Order of two Bloch levels at Z in an orthorhombic lattice with space group Pbcm

A particle in the infinite continuum has H = −∇² + V, with

V = −2.5 C₁ − 2.5 C₂ − 1.5 C₃
C₁ = sin x sin y
C₂ = sin x cos y sin z
C₃ = sin 2x sin y

The coordinates are the phases bᵢ·r of the cell's reciprocal basis, so ∇² = ∂x² + 1.5∂y² + 2∂z², with energies in units of ħ²b₁²/2m. Reciprocal vectors G = (h, j, l) have integer entries, and |G|² = h² + 1.5j² + 2l².

At Bloch vector k = (0, 0, 1/2), sector A is odd under (x, y, z) → (−x, y + π, z) and (x, y, −z + π). Sector B is even under (−x, −y, −z) and (x, −y + π, −z). Bound their lowest levels, E_A and E_B, and Δ = E_B − E_A.

Bounds are rounded outwards (lower ones down, upper ones up). Percentages, and bounds on Δ for this V, come from the printed numbers.

Term by term V ≥ −(2.5×1 + 2.5×1 + 1.5×1) = −6.5, and subdividing the cell proves V ≥ v = −4.1.

Sector A has symmetrized waves of kinetic energy 1.5, 2, 2, …, of which 19 are needed.

function | kinetic energy t | mean square
f₁ = sin x cos(z/2) − sin x sin(z/2) | 1.5 | 1/2
f₂ = cos(y + z/2) + sin(y − z/2) | 2 | 1
f₃ = sin(y + z/2) − cos(y − z/2) | 2 | 1
f₄ = cos x cos(y + z/2) + cos x sin(y − z/2) | 3 | 1/2
f₅ = cos x sin(y + z/2) − cos x cos(y − z/2) | 3 | 1/2
f₆ = sin 2x cos(z/2) − sin 2x sin(z/2) | 4.5 | 1/2
f₇ = sin x cos(3z/2) + sin x sin(3z/2) | 5.5 | 1/2
f₈ = cos 2x cos(y + z/2) + cos 2x sin(y − z/2) | 6 | 1/2
f₉ = cos 2x sin(y + z/2) − cos 2x cos(y − z/2) | 6 | 1/2
f₁₀ = cos(y + 3z/2) − sin(y − 3z/2) | 6 | 1
f₁₁ = sin(y + 3z/2) + cos(y − 3z/2) | 6 | 1
f₁₂ = sin x sin(2y + z/2) − sin x cos(2y − z/2) | 7.5 | 1/2
f₁₃ = sin x cos(2y + z/2) + sin x sin(2y − z/2) | 7.5 | 1/2
f₁₄ = cos 2x cos(y + 3z/2) − cos 2x sin(y − 3z/2) | 10 | 1/2
f₁₅ = cos 2x sin(y + 3z/2) + cos 2x cos(y − 3z/2) | 10 | 1/2
f₁₆ = sin 2x cos(2y + z/2) + sin 2x sin(2y − z/2) | 10.5 | 1/2
f₁₇ = cos 3x cos(y + z/2) + cos 3x sin(y − z/2) | 11 | 1/2
f₁₈ = cos 3x sin(y + z/2) − cos 3x cos(y − z/2) | 11 | 1/2
f₁₉ = sin x cos(2y + 3z/2) − sin x sin(2y − 3z/2) | 11.5 | 1/2

C₁f₁ = (1/4) f₂ + (1/4) f₃ − (1/4) f₈ − (1/4) f₉
C₂f₁ = −(1/8) f₂ + (1/8) f₃ + (1/8) f₈ − (1/8) f₉ + (1/8) f₁₀ + (1/8) f₁₁ − (1/8) f₁₄ − (1/8) f₁₅
C₃f₁ = (1/4) f₄ + (1/4) f₅ − (1/4) f₁₇ − (1/4) f₁₈
Vf₁ = −0.3125 f₂ − 0.9375 f₃ − 0.375 f₄ − 0.375 f₅ + 0.3125 f₈ + 0.9375 f₉ − 0.3125 f₁₀ − 0.3125 f₁₁ + 0.3125 f₁₄ + 0.3125 f₁₅ + 0.375 f₁₇ + 0.375 f₁₈
C₁f₃ = (1/2) f₁ − (1/2) f₁₃
C₂f₃ = (1/4) f₁ − (1/4) f₇ − (1/4) f₁₂ − (1/4) f₁₉
C₃f₃ = (1/2) f₆ − (1/2) f₁₆
Vf₃ = −1.875 f₁ − 0.75 f₆ + 0.625 f₇ + 0.625 f₁₂ + 1.25 f₁₃ + 0.75 f₁₆ + 0.625 f₁₉

So f₁ has energy θ = 1.5, and squared couplings (after normalization) w₂ = 0.3125²×2 = 0.1953125, w₃ = 0.9375²×2 = 1.7578125, w₄ = 0.375² = 0.140625, w₅ = 0.375² = 0.140625, w₈ = 0.3125² = 25/256, w₉ = 0.9375² = 225/256, w₁₀ = 0.3125²×2 = 0.1953125, w₁₁ = 0.3125²×2 = 0.1953125, w₁₄ = 0.3125² = 25/256, w₁₅ = 0.3125² = 25/256, w₁₇ = 0.375² = 0.140625 and w₁₈ = 0.375² = 0.140625. Orthogonal to f₁ and f₃, H ≥ t + v ≥ 2 − 4.1 = −2.1. So E = −2.18 is a lower bound if the Schur complement of H − E on f₁ and f₃ is nonnegative. Each other function lowers that by at most the product of its couplings over t + v − E, which leaves 1/2 × [[a, b], [b, c]], with
a = 3.68 − 0.1953125/0.08 − 0.28125/1.08 − 1.3671875/4.08 − 0.1953125/8.08 − 0.28125/9.08 ≥ 0.587
c = 8.36 − 0.5625/2.58 − 0.390625/3.58 − 1.953125/5.58 − 0.5625/8.58 − 0.390625/9.58 ≥ 7.576
b = −1.875
As a > 0 and ac ≥ b², E_A ≥ −2.18. From above, f₁ + u f₃ has energy (1.5 − 3.75 u + 4 u²)/(1 + 2 u²), and u = 0.59 gives E_A ≤ 0.41.

Sector B starts at t = 0.5, 1.5, 3, …, of which 20 are needed.

function | t | mean square
g₁ = cos(z/2) | 0.5 | 1/2
g₂ = cos x cos(z/2) | 1.5 | 1/4
g₃ = sin x sin(y + z/2) | 3 | 1/4
g₄ = sin x sin(y − z/2) | 3 | 1/4
g₅ = cos 2x cos(z/2) | 4.5 | 1/4
g₆ = cos(3z/2) | 4.5 | 1/2
g₇ = sin 2x sin(y + z/2) | 6 | 1/4
g₈ = sin 2x sin(y − z/2) | 6 | 1/4
g₉ = cos(2y + z/2) | 6.5 | 1/2
g₁₀ = cos(2y − z/2) | 6.5 | 1/2
g₁₁ = sin x sin(y + 3z/2) | 7 | 1/4
g₁₂ = sin x sin(y − 3z/2) | 7 | 1/4
g₁₃ = cos x cos(2y + z/2) | 7.5 | 1/4
g₁₄ = cos 2x cos(3z/2) | 8.5 | 1/4
g₁₅ = cos 3x cos(z/2) | 9.5 | 1/4
g₁₆ = cos 2x cos(2y + z/2) | 10.5 | 1/4
g₁₇ = cos 2x cos(2y − z/2) | 10.5 | 1/4
g₁₈ = cos(2y + 3z/2) | 10.5 | 1/2
g₁₉ = cos 2x cos(2y + 3z/2) | 14.5 | 1/4
g₂₀ = cos 3x cos(2y + z/2) | 15.5 | 1/4

C₁g₁ = (1/2) g₃ + (1/2) g₄
C₂g₁ = (1/4) g₃ − (1/4) g₄ + (1/4) g₁₁ − (1/4) g₁₂
C₃g₁ = (1/2) g₇ + (1/2) g₈
Vg₁ = −1.875 g₃ − 0.625 g₄ − 0.75 g₇ − 0.75 g₈ − 0.625 g₁₁ + 0.625 g₁₂
C₁g₃ = (1/4) g₁ − (1/4) g₅ − (1/4) g₉ + (1/4) g₁₆
C₂g₃ = (1/8) g₁ − (1/8) g₅ − (1/8) g₆ + (1/8) g₁₀ + (1/8) g₁₄ − (1/8) g₁₇ − (1/8) g₁₈ + (1/8) g₁₉
C₃g₃ = (1/4) g₂ − (1/4) g₁₃ − (1/4) g₁₅ + (1/4) g₂₀
Vg₃ = −0.9375 g₁ − 0.375 g₂ + 0.9375 g₅ + 0.3125 g₆ + 0.625 g₉ − 0.3125 g₁₀ + 0.375 g₁₃ − 0.3125 g₁₄ + 0.375 g₁₅ − 0.625 g₁₆ + 0.3125 g₁₇ + 0.3125 g₁₈ − 0.3125 g₁₉ − 0.375 g₂₀

Here θ = 0.5, and w₃ = 1.875²/2 = 1.7578125, w₄ = 0.625²/2 = 0.1953125, w₇ = 0.75²/2 = 0.28125, w₈ = 0.75²/2 = 0.28125, w₁₁ = 0.625²/2 = 0.1953125 and w₁₂ = 0.625²/2 = 0.1953125. Keeping g₁ and g₃, with E = −2.64 below 1.5 − 4.1:
a = 3.14 − 0.1953125/1.54 − 0.5625/4.54 − 0.390625/5.54 ≥ 2.818
c = 2.82 − 0.0703125/0.04 − (275/512)/3.04 − (125/256)/5.04 − 0.0703125/6.04 − (25/512)/7.04 − 0.0703125/8.04 − (175/512)/9.04 − (25/512)/13.04 − 0.0703125/14.04 ≥ 0.714
b = −0.9375
As a > 0 and ac ≥ b², E_B ≥ −2.64. From above, g₁ + u g₃ has energy (0.5 − 1.875 u + 1.5 u²)/(1 + 0.5 u²), and u = 0.61 gives E_B ≤ −0.07.

So far −3.05 ≤ Δ ≤ 2.11, which leaves the order open. Now let P project on a sector's n functions of least kinetic energy, listed above or not. Ritz's upper bound ignores the rest. Schur's lower bound keeps the couplings to them, but lowers V to −4.1 among them. Aronszajn's lowers W = V + 4.1 ≥ 0 to WP(PWP)⁻¹PW, and also bounds the second level, which Temple's inequality needs.

sector | n | Ritz (upper) | Schur | Aronszajn | Temple | (upper − best lower)/splitting | time
A | 1 | 1.50 | −2.65 | −2.16 | no bound | 1140% | 8 ms
A | 3 | 0.34 | −1.28 | −1.17 | no bound | 470% | 4 ms
A | 7 | 0.19 | −0.38 | −0.29 | −1.51 | 150% | 4 ms
A | 16 | −0.01 | −0.13 | −0.12 | −0.51 | 34% | 7 ms
A | 39 | −0.0898 | −0.0941 | −0.0938 | −0.1254 | 1.2% | 12 ms
A | 89 | −0.093093 | −0.093155 | −0.093153 | −0.094053 | 0.019% | 28 ms
A | 199 | −0.09314712 | −0.09314736 | −0.09314736 | −0.09315349 | 7.5×10⁻⁵% | 0.1 s
B | 1 | 0.50 | −2.61 | −2.61 | no bound | 969% | 4 ms
B | 4 | −0.14 | −0.79 | −0.64 | −3.20 | 156% | 4 ms
B | 9 | −0.29 | −0.55 | −0.50 | −0.98 | 65% | 4 ms
B | 23 | −0.403 | −0.418 | −0.417 | −0.503 | 4.4% | 7 ms
B | 52 | −0.41351 | −0.41433 | −0.41430 | −0.42246 | 0.25% | 12 ms
B | 116 | −0.414179 | −0.414192 | −0.414191 | −0.414404 | 0.0037% | 29 ms
B | 259 | −0.41418999 | −0.41419001 | −0.41419002 | −0.41419023 | 6.2×10⁻⁶% | 0.1 s

Hence −0.32104289 ≤ Δ ≤ −0.32104263, and B is lower. Among all the levels at this k (uncertified), E_A is shared by bands 3 and 4 and E_B is shared by bands 1 and 2.

First-order perturbation theory gives Δ = −1. Second order gives 1.5 − 1.953125/0.5 − 0.28125/1.5 − 1.3671875/4.5 − 0.1953125/8.5 − 0.28125/9.5 ≈ −2.9502 for A, which is provably too low, by about 890% of |Δ|. For B it gives 0.5 − 1.953125/2.5 − 0.5625/5.5 − 0.390625/6.5 ≈ −0.4436, which is provably too low, by about 9.2% of |Δ|.

By Hellmann–Feynman, ⟨C⟩ is a level's slope in that term's amplitude. Every term has mean 0 in f₁ and g₁. The means in the converged states are uncertified, and the last column is proved.

term | mean in state A | in state B | Δ without the term
C₁ | 0.54 | 0.42 | [−0.623, −0.622]
C₂ | 0.17 | 0.14 | [−0.365, −0.364]
C₃ | 0.23 | 0.20 | [−0.346, −0.345]